Weighted clusters for the spin-1/2 Heisenberg model on the anisotropic triangular lattice, J = (1, 0.2)

Spins 1/2 sit on the infinite anisotropic triangular lattice. Its 2D cell has one site (A), and A(0,1) is A shifted by (0,1) cells. Each cell's three bonds form two symmetry classes:
class 1, J₁ = 1: A–A(0,1), A–A(1,−1) (making a connected net)
class 2, J₂ = 0.2: A–A(1,0) (making chains)
H = Σ J Sᵢ·Sⱼ counts each bond once, with ħ = 1. Bound the ground-state energy per site, e.

Bounds are rounded outwards (lower ones down, upper ones up), and a tiny safety margin can shift even round values. Unless stated otherwise, gaps and percentages come from the printed numbers.

Let c₁, c₂ be the means of ⟨S·S⟩ over each class. Then e = 2c₁ + 0.2 c₂. Adding angular momenta shows 4c₁ ≥ −3/2 on a four-arm star (A, A(0,1), A(0,−1), A(1,−1), A(−1,1)) and 2c₁ + c₂ ≥ −3/4 on a triangle (A, A(1,0), A(0,1)). Multiplying by 0.4 and 0.2 and summing gives e ≥ −0.7500.

Any state bounds e from above. These repeat a unit along the given cell vectors, perhaps with commuting or disjoint gates on top, so that interval arithmetic can evaluate them on the infinite lattice.
optimized unit | repeated by | e ≤
two unentangled spins | (1,0) (1,−2) | −0.45 + 10⁻⁶
two spins with 6 commuting gates exp(−iθSᶻSᶻ), one a bond, in local axes | (1,0) (1,−2) | −0.5966
one 16-site cluster | (4,−4) (2,2) | −0.5852
one 16-site cluster joined by three 4-site gates | (4,−4) (2,2) | −0.6222

For Anderson's cluster bound, spread one cell's total couplings, 2 for c₁ and 0.2 for c₂, over the matching terms in a cluster, to make an operator W. Averaged over its symmetry copies, ⟨W⟩ = e in the ground state, so e ≥ λ for its lowest eigenvalue λ. The weights can be tuned, and other terms added with weights that cancel over equivalent places, since neither changes that average. These are six of 48 clusters tried with tuned weights, each the best trade-off of bound and simplicity in its size range, except V, picked as a weaker contrast:
I, A with four of its six neighbours: A, A(0,1), A(0,−1), A(1,−1), A(−1,1)
II, a class-2 bond with six of its eight neighbours: A, A(1,0), A(0,1), A(1,−1), A(0,−1), A(1,1), A(−1,1), A(2,−1)
III, a triangle with seven of its nine neighbours and one further site: A, A(1,0), A(0,1), A(1,−1), A(0,2), A(−1,2), A(−1,3), A(1,1), A(−1,1), A(0,−1), A(2,−1)
IV, a triangle with seven of its nine neighbours and three further sites: A, A(1,0), A(0,1), A(1,−1), A(0,2), A(−1,2), A(−1,3), A(1,1), A(−1,1), A(0,−1), A(2,−1), A(1,−2), A(2,−2)
V, A with its six neighbours and six further sites: A, A(1,0), A(−1,0), A(0,1), A(0,−1), A(1,−1), A(−1,1), A(1,−2), A(−1,2), A(1,1), A(−1,−1), A(2,−1), A(−2,1)
VI, a class-2 bond with its eight neighbours and six further sites: A, A(1,0), A(0,1), A(1,−1), A(−1,0), A(2,0), A(0,−1), A(1,1), A(−1,1), A(2,−1), A(0,2), A(1,−2), A(−1,2), A(2,−2), A(−1,3), A(2,−3)

The table has certified lower bounds on e, with the number of free weights in brackets. The gap is from a row's best bound to the best trial state's energy, relative to that energy's magnitude, 0.6222.
cluster | sites | bonds by class | equal weights | tuned weights | added pair terms | added four-site terms | gap | seconds
I | 5 | 4+2 | −0.7001 | none free | none free | none free | 13% | <0.1
II | 8 | 8+5 | −0.6952 | −0.6796 (2) | −0.6795 (3) | −0.6793 (6) | 9.2% | 0.3
III | 11 | 14+6 | −0.7066 | −0.6723 (9) | −0.6654 (20) | not run | 6.9% | 0.6
IV | 13 | 18+7 | −0.7344 | −0.6692 (12) | −0.6630 (31) | not run | 6.6% | 5
V | 13 | 16+8 | −0.7181 | −0.6742 (5) | −0.6699 (12) | not run | 7.7% | 1
VI | 16 | 24+9 | −0.7261 | −0.6644 (8) | −0.6605 (23) | not run | 6.2% | 30
On VI, tuned weights close 59% of the gap from −0.7261 and added pair terms 3.8%. The 11 sites of III beat the 13 of V by 0.0045.

Number the sites of IV from 1 to 13. Each row's terms share its weight evenly.
for | terms | equal weight | mean in a ground state of that W | tuned weight
c₁ | 1–3, 2–3 | 2/9 | −0.320 | 0.551
c₁ | 1–4, 2–4 | 2/9 | −0.323 | 0.382
c₁ | 1–9, 2–8 | 2/9 | −0.397 | 0.241
c₁ | 1–10, 2–11 | 2/9 | −0.325 | 0.255
c₁ | 3–5, 3–6 | 2/9 | −0.345 | 0.348
c₁ | 4–12, 4–13 | 2/9 | −0.327 | 0.154
c₁ | 5–7, 6–7 | 2/9 | −0.413 | 0.042
c₁ | 5–8, 6–9 | 2/9 | −0.431 | 0.019
c₁ | 10–12, 11–13 | 2/9 | −0.590 | 0.008
c₂ | 1–2 | 1/35 | 0.169 | −0.067
c₂ | 3–8, 3–9 | 2/35 | 0.214 | −0.006
c₂ | 4–10, 4–11 | 2/35 | 0.201 | 0.102
c₂ | 5–6 | 1/35 | 0.191 | 0.122
c₂ | 12–13 | 1/35 | 0.108 | 0.049
Equal weights let c₁ be −0.590 on 10–12 but −0.320 on the equivalent 1–3. Tuning gives these two terms the weights 0.0040 and 0.28, and both means become −0.356 in a mixture of the tuned W's lowest states. For total Sᶻ = 1/2, 3/2, 5/2, 7/2, 9/2, W's lowest levels are −0.6692, −0.6692, −0.6663, −0.5989, −0.4647, and no other sector goes below the least of them. With these rounded weights, interval Cholesky factorization proves W ≥ −0.6693, so e ≥ −0.6693. The table's −0.6692 comes from a separate certificate, with the weights tuned to seven decimals.

That optimum still tells apart operators that the lattice makes equivalent. Added terms equalize the sets (a), (b) and (c) in turn, each the best of up to four tried, using nine of the 19 further free weights.
set | added terms | mean just before its turn | weight
(a) | S·S on 1–7, 2–7 | −0.183 | 0.07
(a) | S·S on 3–12, 3–13 | −0.189 | 0.03
(a) | S·S on 4–5, 4–6 | −0.197 | 0.01
(a) | S·S on 5–11, 6–10 | −0.288 | −0.06
(a) | S·S on 8–13, 9–12 | −0.321 | −0.05
(b) | S·S on 1–5, 2–6 | 0.211 | 0.09
(b) | S·S on 1–13, 2–12 | 0.216 | 0.14
(b) | S·S on 3–10, 3–11 | 0.205 | −0.17
(b) | S·S on 4–8, 4–9 | 0.209 | −0.1
(b) | S·S on 7–8, 7–9 | 0.226 | 0.04
(c) | S·S on 4–7 | 0.208 | 0.02
(c) | S·S on 5–13, 6–12 | 0.192 | −0.02
The 14 earlier weights are now 0.54, 0.4, 0.24, 0.24, 0.34, 0.18, 0.03, 0.02, 0.01, −0.06, 0.06, 0.11, 0.07, 0.02. With this rounding, W ≥ −0.6645, so e ≥ −0.6645, a gain of 0.0048. With unrounded weights, the three steps bring 67%, 28% and 5% of the gain. The table's −0.6630 comes from a separate certificate, with all 31 free weights tuned to seven decimals.

The best lower bound is the table's entry for VI with added pair terms, whose certificate isn't printed. So −0.6605 ≤ e ≤ −0.6222, which is 0.1722 to 0.2105 below the unentangled state's −0.45. Diagonalizing 18 sites with periods (5,−2) (1,−4) gives an uncertified −0.6611, which the lower bound rules out for the infinite lattice.
uncertified mean | optimum of cluster VI | best trial state | difference × coefficient in e
c₁ | −0.3507 | −0.3306 | 0.0402
c₂ | 0.2044 | 0.1942 | −0.0020
The last column adds up to 0.0382, which differs from cluster VI's gap of 0.0383 owing to rounding.

Retuning cluster IV, without added terms, at other values of J₂ gives these bounds, beside its uncertified means:
J₂ | e ≥ | c₁ | c₂
−0.4 | −0.8038 | −0.36 | 0.23
−0.2 | −0.7578 | −0.36 | 0.23
0 | −0.7128 | −0.36 | 0.22
0.4 | −0.6278 | −0.35 | 0.20
0.6 | −0.5922 | −0.34 | 0.16
Used as a trial state at another J₂, the original ground state has energy e + (c₂)(J₂ − 0.2), which can't be below that row's bound. Since e ≤ −0.6222, J₂ = 0.6 gives c₂ ≥ (−0.5922 + 0.6222)/0.4 ≥ 0.075.